Using the spin of an open shell in a 2-RDM bound: 5 electrons in 6 orbitals of CaAs at 2.90 Å

CaAs, with its nuclei 2.90 Å apart along z. We keep 5 electrons in 6 atom-centred combinations of ROHF/def2-SVP orbitals of the doublet, and freeze the other 48. They are 1 = px(As), 2 = s(Ca), 3 = p(As→Ca), 4 = py(As), 5 = py(Ca), 6 = px(Ca).

H = Σ h_pq E_pq + ½ Σ (pq|rs)(E_pq E_rs − δ_qr E_ps), where E_pq = a_p†a_q + b_p†b_q, and a and b annihilate up and down electrons. Our bounds are for this finite model, defined by these rounded integrals, with h_pq = h_qp, (pq|rs) = (qp|rs) = (rs|pq) and all others zero. All energies are in millihartree.
h11 = −1358, h22 = −946, h33 = −1459, h44 = −1367, h55 = −788, h66 = −791, h16 = −49, h23 = −90, h45 = −49
(11|11) = 361, (11|22) = 179, (11|33) = 341, (11|44) = 325, (11|55) = 158, (11|66) = 165, (22|22) = 226, (22|33) = 193, (22|44) = 178, (22|55) = 224, (22|66) = 223, (33|33) = 417, (33|44) = 346, (33|55) = 169, (33|66) = 170, (44|44) = 372, (44|55) = 162, (44|66) = 158, (55|55) = 243, (55|66) = 213, (66|66) = 243
(12|12) = 5, (13|13) = 25, (14|14) = 21, (15|15) = 1, (16|16) = 4, (23|23) = 7, (24|24) = 4, (25|25) = 52, (26|26) = 52, (34|34) = 25, (35|35) = 1, (36|36) = 1, (45|45) = 3, (46|46) = 1, (56|56) = 15
(11|16) = 3, (11|23) = −3, (11|45) = 2, (22|16) = 4, (22|23) = 13, (22|45) = 3, (33|16) = 5, (33|45) = 4, (44|16) = 2, (44|23) = −4, (44|45) = 2, (55|16) = 1, (55|23) = 11, (66|16) = 1, (66|23) = 10, (66|45) = 1
(12|13) = 3, (12|26) = 5, (12|36) = 1, (13|26) = 8, (13|36) = 1, (14|56) = 2, (15|46) = 1, (16|23) = 2, (16|45) = 2, (23|45) = 2, (24|25) = 4, (24|34) = 2, (24|35) = 1, (25|34) = 7, (25|35) = 1, (34|35) = 1

How cheaply can we narrow the window on the energy E of the lowest doublet, and how much comes from its spin alone? The variational 2-RDM (two-electron reduced density matrix) lower bound, or bootstrap, is a semidefinite program. Its unknowns are the one- and two-body moments (expectation values), and it minimizes ⟨H⟩ under conditions that the true state meets. The moments that it finds, the minimizer, need not be those of any state. They can be taken real, and averaged over spin rotations and the changes of orbitals' signs that leave H unchanged. For an open shell, averaging over rotations makes the program smaller but the bound weaker. We start with the sum rules ⟨N⟩ = 5, ⟨E_pq N⟩ = 5⟨E_pq⟩ and ⟨S²⟩ = ¾, and with ⟨O†O⟩ ≥ 0 for every O that removes two electrons (the P condition), adds two (Q) or moves one (G). Our plan from the start is to take the state with Sz = S in place of the average over rotations. In the first step we compare that with some cheap conditions, and then we set a target for the gap. At each later step we try further conditions, going on to larger ones, up to a limit, if none gains much. We shortlist them by their results, and from that list keep the cheapest that meets the target, or else the cheapest that gains at least two thirds as much as the best.

For orbital 1, say, α1 = a1†a1, β1 = b1†b1, α1′ = 1 − α1, n1 = E11, m1 = 2 − n1, q1 = n1 − 1, S1 is its spin, and z1, s1 and d1 project on zero, single and double occupation. A configuration lists the number of electrons in each orbital. The upper bound comes from a trial state, here the lowest doublet eigenvector, at −3962.960. Its main configurations, with their weights rounded down, are 211100 46.2%, 220100 14.6%, 111101 13.0%, 202100 10.5%, 102101 7.4%, 211010 2.9%. Numbers are computed in floating point unless they are called proved. Proved bounds are rounded outwards. Unproved energies and gains can be off by 1 in their last digit, as we round them so that they add up. Working uses the printed numbers, an expectation value given without working uses the unrounded moments, and a 0 may be a small number rounded.

Step 1. P, Q and G give −3970.275, which leaves a gap of 7.315. We show a few of the moments, rounded, in units of 10⁻⁴. We mostly pick ones that differ a lot from the trial state's, or that a test below depends on.
moment | meaning | trial state | minimizer
d6 | px(Ca) doubly occupied | 54 | 83
m1 | holes in px(As) | 2406 | 5792
n6 | electrons in px(Ca) | 2354 | 1867
q4 | excess electrons in py(As) | −556 | 2129
q2n5 | excess electrons in s(Ca) times electrons in py(Ca) | −211 | −649
S3·S5 | spin correlation of p(As→Ca) and py(Ca) | −25 | −211
E54 | an electron from py(As) to py(Ca) | 2170 | 3727
Against the trial state, the minimizer changes the terms of H that move no electrons by −6.84. Among the others, it saves most on moving an electron from py(As) to py(Ca) (−12.77).

In this step we search separately for inequalities that involve the total spin, and reserve up to two numbered tests for them, even if other kinds of test promise more. To find the other numbered tests, we scan thousands of simple inequalities and equations at the minimizer, and pick a few that it breaks, favouring short ones with a large estimated gain. For contrast, we sometimes add one that it meets.

(1) Let T = S2 + S3, the spin of s(Ca) and p(As→Ca), and R = S − T. They must couple to spin ½, so T·S = ½(S² + T² − R²) is 0 if T² = 0, and otherwise has these ranges: T² = ¾, −¼ to ¾; T² = 2, −½ to 1. So T² + 3 T·S ≥ 0.
⟨T²⟩ = ⟨¾ s2 + ¾ s3 + 2 S2·S3⟩ = ¾(6199) + ¾(6408) + 2(−4652) ≈ 151
⟨T·R⟩ = ⟨S1·S2 + S2·S4 + S2·S5 + S2·S6 + S1·S3 + S3·S4 + S3·S5 + S3·S6⟩ = −557 + (−690) + 162 + 184 + 542 + 659 + (−211) + (−233) = −144
With T·S = T² + T·R, ⟨T² + 3 T·S⟩ = ⟨4 T² + 3 T·R⟩ = 4(151) + 3(−144) = 172, so it holds. The trial state gives 397.

(2) X = m1 − n6, or 2 less the electrons in px(As) and px(Ca), takes integer values, so X² ≥ X.
⟨X⟩ = ⟨m1 − n6⟩ = 5792 − 1867 = 3925
⟨X²⟩ = ⟨m1 + n6 + 2 z1 + 2 d6 − 2 m1n6⟩ = 5792 + 1867 + 2(214) + 2(83) − 2(2227) = 3799
⟨½X(X − 1)⟩ = ½(3799) − ½(3925) = −63, which is impossible. The trial state gives 78.

(3) An odd number of electrons in s(Ca), p(As→Ca), py(Ca) and px(Ca) leaves a net spin. With Y = q2 + q3 + n5 + n6 − 1 and T = S2 + S3 + S5 + S6, Y + 2Tz is odd, so its square is at least 1, and averaging over rotations gives 3Y² + 4T² ≥ 3.
⟨Y²⟩ = ⟨3 − 2 q2 − 2 q3 − n5 − n6 − s2 − s3 + 2 d5 + 2 d6 + 2 q2q3 + 2 q2n5 + 2 q2n6 + 2 q3n5 + 2 q3n6 + 2 n5n6⟩ = 30000 − 2(−257) − 2(438) − 1616 − 1867 − 6199 − 6408 + 2(92) + 2(83) + 2(−3613) + 2(−649) + 2(−703) + 2(551) + 2(610) + 2(37) = 6364
⟨T²⟩ = ⟨¾ s2 + ¾ s3 + ¾ s5 + ¾ s6 + 2 S2·S3 + 2 S2·S5 + 2 S2·S6 + 2 S3·S5 + 2 S3·S6 + 2 S5·S6⟩ = ¾(6199) + ¾(6408) + ¾(1433) + ¾(1701) + 2(−4652) + 2(162) + 2(184) + 2(−211) + 2(−233) + 2(−1) ≈ 2304
⟨3Y² + 4T² − 3⟩ = 3(6364) + 4(2304) − 30000 = −1692, which is impossible. The trial state gives 870. Mixing in 1692/2562 ≈ 66% of the trial state would repair it, so alone it can close at most that much of the gap.

Erdahl's T1 condition is ⟨O†O + OO†⟩ ≥ 0 for any sum O of products of three annihilators. The three-body terms cancel. T2 is like T1, but for products of a creator followed by two annihilators. Braces limit O to some orbitals. Three sets in braces give the orbitals for each of O's three factors. Doublet or quartet limits O to that spin. We can ask that a few orbitals have a positive reduced density matrix, with only the electron numbers and spins that the other orbitals can complete. Its higher moments are new unknowns, shared with any other condition on those orbitals.
A condition's cost is its number of Lagrange multipliers: one for an equation or inequality, and r(r + 1)/2 for each spin block with r rows, which makes 2034 for P, Q and G. Its least eigenvalue is that of its matrix at the current minimizer, in the moments' units, with a row for each distinct product of operators. Its gain is the rise in the bound when we add it and solve again. A density matrix has a row for each allowed state. Higher moments are chosen to make the least eigenvalue as large as possible, even where kept conditions share them.
Instead of averaging over rotations, we can take the member |ψ⟩ of the multiplet with Sz = S. Its up and down moments are then separate unknowns, the sum rules say that N↑ − 3, N↓ − 2 and S₊ = Σ a_p†b_p annihilate it, and each block has one change in Sz instead of one spin.
To search for good orbitals for a type of condition, we estimate the gains of many choices, solve with up to three of the most promising, and list the best. Other candidates may just take the orbitals of a numbered test. In all we solve with 16 conditions, and list 10.
condition | cost | least eigenvalue | gain
(3) alone | 1 | – | 0.391
(2) for every choice of orbitals | 15 | – | 0.047
(1) for every choice of orbitals | 15 | – | 0.000
density matrix of {1,6} | 15 | −7.9 | 0.032
doublet T2 on {1,2,3,4,6}†{3}{2,3,5} | 325 | −112 | 0.470
doublet T1 on {3,5}{1,2,3,4}{1,2,4,5} | 528 | −181 | 1.149
T2 on {1,2,4}†{2,3}{1,2,3,4} | 786 | −126 | 0.841
density matrix of {2,3,5,6} | 846 | −2.8 | 2.279
T1 on {1,2,3,4,5} | 875 | −181 | 1.558
P, Q and G for Sz = S | 5772 | – | 3.642
Taking Sz = S gains most in this table, but we put a low cap on the others' cost. Adding all of T1 instead would gain 3.408 at a cost of 2695. As planned, we take Sz = S from now on, and the gap falls to 3.673. We set a target of 0.4.

Step 2.
moment | meaning | trial state | minimizer
m1 | holes in px(As) | 2406 | 4977
q4 | excess electrons in py(As) | −556 | 1632
α1 − β1 | spin density of px(As) | 426 | 3261
α4 − β4 | spin density of py(As) | 9280 | 6780
E54 | an electron from py(As) to py(Ca) | 2170 | 3342

Spin-resolved P, Q and G count only the part of O|ψ⟩ whose spin equals its Sz = M ≥ 0. With O′ = [S₊, O] and O″ = [S₊, O′], its squared norm is ⟨O†O⟩ − ⟨O′†O′⟩/(2M + 2) + ⟨O″†O″⟩/(2(2M + 2)(2M + 3)).
(4) O = 6 b2a6 + a1b2 leads to M = ½, and has O′ = b2b1 + 6 b6b2 and O″ = 0.
⟨O†O⟩ = ⟨β2 − α1′β2 + 36 β2α6 − 12 a6†a1β2⟩ = 5312 − 255 + 36(235) − 12(1026) = 1205
⟨O′†O′⟩ = ⟨β2 − β1′β2 + 36 β2β6 − 12 b6†b1β2⟩ = 5312 − 2099 + 36(527) − 12(1228) = 7449
So the part with that spin has a squared norm proportional to 3⟨O†O⟩ − ⟨O′†O′⟩ = 3(1205) − 7449 = −3834, which is impossible. The trial state gives 1144. So alone it can close at most 3834/4978 ≈ 77% of the gap.

(5) In a doublet, the spins of s(Ca) and px(Ca) are correlated equally along every axis, since S2·S6 − 3 S2z S6z has spin 2, which can't couple ½ to ½.
⟨S2·S6 − 3 S2z S6z⟩ = ⟨−½ α2α6 + ½ β2α6 + ½ α2β6 − a2†b6†b2a6 − ½ β2β6⟩ = −½(335) + ½(235) + ½(218) − (−81) − ½(527) = −123.5, which is impossible.

(6) W = 8 S2·S3 + 3 S2·S4 vanishes unless s(Ca) has an unpaired electron. If only orbital 3 has one too, W ≥ −6, and if only 4 has, W ≥ −9/4. If both have, W is 11/4 in the quartet and −25/4 or ¾ in the doublets. So W ≥ −(25/4) s2.
⟨(25/4) s2 + 8 S2·S3 + 3 S2·S4⟩ = (25/4)(6298) + 8(−4663) + 3(−647) = 117.5, so it holds. The trial state gives 739.

The quadrupole sum rules say that all two-body operators of spin 2 have zero expectation in a doublet.
We solve with 15 conditions, and list 10.
condition | cost | least eigenvalue | gain
(4) alone | 1 | – | 0.071
T2 on {2,3} | 116 | −21 | 0.028
quadrupole sum rules | 120 | – | 0.686
density matrix of {2,3,5} | 218 | – | 0.441
T2 on {2,4,5}†{3}{2,3,5} | 504 | −58 | 0.184
T1 on {2,3,4,5} | 620 | −90 | 0.429
T1 on {2}{1,3,5,6}{1,2,3,5,6} | 744 | −87 | 0.355
spin-resolved Q | 786 | −9.7 | 0.021
spin-resolved P | 786 | −116 | 0.390
spin-resolved G | 3294 | −111 | 0.968
We keep the quadrupole sum rules, and the gap falls to 2.987.

Step 3.
moment | meaning | trial state | minimizer
q4 | excess electrons in py(As) | −556 | 902
α1 − β1 | spin density of px(As) | 426 | 2298
α4 − β4 | spin density of py(As) | 9280 | 7526
E54 | an electron from py(As) to py(Ca) | 2170 | 2951
E32m2 | an electron from s(Ca) to p(As→Ca), times holes in s(Ca) | 4867 | 4750

(7) This tests the amplitude for moving two electrons from px(As) to s(Ca) and p(As→Ca) with the T1 operators u = b2a3b3, v = a2b2b3, w = a1b1b3 and x = b3a4b4, writing (u,v) for ⟨u†v + vu†⟩.
(u,u) = ⟨β2α3β3 + β2′α3′β3′⟩ = ⟨1 − β2 − α3 − β3 + β2α3 + β2β3 + α3β3⟩ = 28
(v,v) = ⟨α2β2β3 + α2′β2′β3′⟩ = ⟨1 − α2 − β2 − β3 + α2β2 + α2β3 + β2β3⟩ = 49
(w,w) = ⟨α1β1β3 + α1′β1′β3′⟩ = ⟨β3 + α1′β1′ − α1′β3 − β1′β3⟩ = 2623
(x,x) = ⟨β3α4β4 + β3′α4′β4′⟩ = ⟨1 − β3 − α4 − β4 + β3α4 + β3β4 + α4β4⟩ = 702
(u,v) = ⟨a3†a2 − a3†a2β2 − a3†a2β3⟩ = −37
(u,w) = ⟨−a3†b2†b1a1⟩ = −283
(u,x) = ⟨−a4†b4†b2a3⟩ = −118
(v,w) = ⟨a2†b2†b1a1⟩ = −206
(v,x) = ⟨a4†b4†b2a2⟩ = −39
(w,x) = ⟨a4†b4†b1a1⟩ = −93
For O = 6u + 4v + w + x, (O,O) = 36(28) + 16(49) + 2623 + 702 + 48(−37) + 12(−283) + 12(−118) + 8(−206) + 8(−39) + 2(−93) = −3617, which is impossible. The trial state gives 2268. So alone it can close at most 3617/5885 ≈ 61% of the gap.

T2′ extends T2 by letting each of its two squares add its own single annihilators, on any of the same orbitals, to O.
We solve with 32 conditions, and list 12. From a long list like this one we also drop some at random, but never the best of all.
condition | cost | least eigenvalue | gain
(7) alone | 1 | – | 0.136
(7) with any coefficients | 10 | −68 | 0.143
density matrix of {2,3,6} | 218 | – | 0.384
spin-resolved Q | 786 | −14 | 0.034
spin-resolved P | 786 | −30 | 0.237
density matrices of {1,2,3}, {2,3,4}, {2,3,5} and {2,3,6} | 872 | – | 0.548
T2′ on {2,3,4,5}†{3}{2,3,5} | 1404 | −46 | 0.195
T1 on {3,4}{1,3,4}{1,2,4,5,6} | 1916 | −61 | 0.486
T1 on {1,2,3,4,5} | 2660 | −93 | 0.647
spin-resolved G | 3294 | −49 | 0.543
T2 on {2,3,4,5} | 8432 | −98 | 0.614
all of T1 | 8610 | −106 | 1.564
We keep all of T1, and the gap falls to 1.423.

Step 4.
moment | meaning | trial state | minimizer
q4 | excess electrons in py(As) | −556 | 626
s4 | py(As) singly occupied | 9427 | 8402
α1 − β1 | spin density of px(As) | 426 | 1941
α4 − β4 | spin density of py(As) | 9280 | 7904
E54 | an electron from py(As) to py(Ca) | 2170 | 2805
Against the trial state, the minimizer changes the terms of H that move no electrons by −1.35. Among the others, it saves most on moving an electron from py(As) to py(Ca) (−5.21).

We solve with 14 conditions, and list 12.
condition | cost | least eigenvalue | gain
density matrix of {2,3,6} | 218 | – | 0.134
spin-resolved Q | 786 | −3.0 | 0.003
spin-resolved P | 786 | −5.4 | 0.041
density matrices of {1,2,3}, {2,3,4}, {2,3,5} and {2,3,6} | 872 | – | 0.162
T1 on {1,2,3,4,5} | 2660 | 1.5 | 0.000
spin-resolved G | 3294 | −7.8 | 0.119
T2 on {2,3}†{2,3,4}{2,3,5,6} | 3764 | −6.3 | 0.007
T2 on {1,2,3,4} | 8432 | −17 | 0.077
T2 on {1,2,3,4,5,6}†{2,3}{2,3,4,5,6} | 20988 | −32 | 0.298
T2′ on {1,2,3,5,6}†{1,2,3}{1,2,3,5,6} | 27830 | −33 | 0.384
T2′ on {1,2,3,5,6}†{1,2,3,5,6}{1,2,3,4,5,6} | 74606 | −69 | 1.006
all of T2 | 102132 | −35 | 1.200
The last addition has cut the gain of T1 on {1,2,3,4,5} from 0.647 to 0.000. We keep all of T2, and the gap falls to 0.223.

That meets the target. All three spin-resolved conditions and the quadrupole sum rules, in place of our additions, would leave 2.342. Leaving out each addition in turn would lose 0.005, 0.012 and 1.200. So all of T1, the costliest that the target can spare, could now be dropped, which would save 8610 and leave a gap of 0.235. For comparison, P, Q and G for Sz = S would leave 1.596 with all of T1 at a cost of 8610, or 0.239 with all of T2′ at a cost of 109632.

For the conditions that we kept, the Lagrange multipliers write H as a constant plus terms with nonnegative expectation values (a sum-of-squares certificate, too long to print). Rounding them and the trial state, checking in exact arithmetic and rounding the result outwards proves −3963.184 ≤ E ≤ −3962.960.
Evaluating the certificate in the trial state shows where the remaining gap is, rounded so as to add up: 0.010 in P, 0.014 in G, 0.009 in all of T1 and 0.190 in all of T2. The other conditions have under 0.001 each.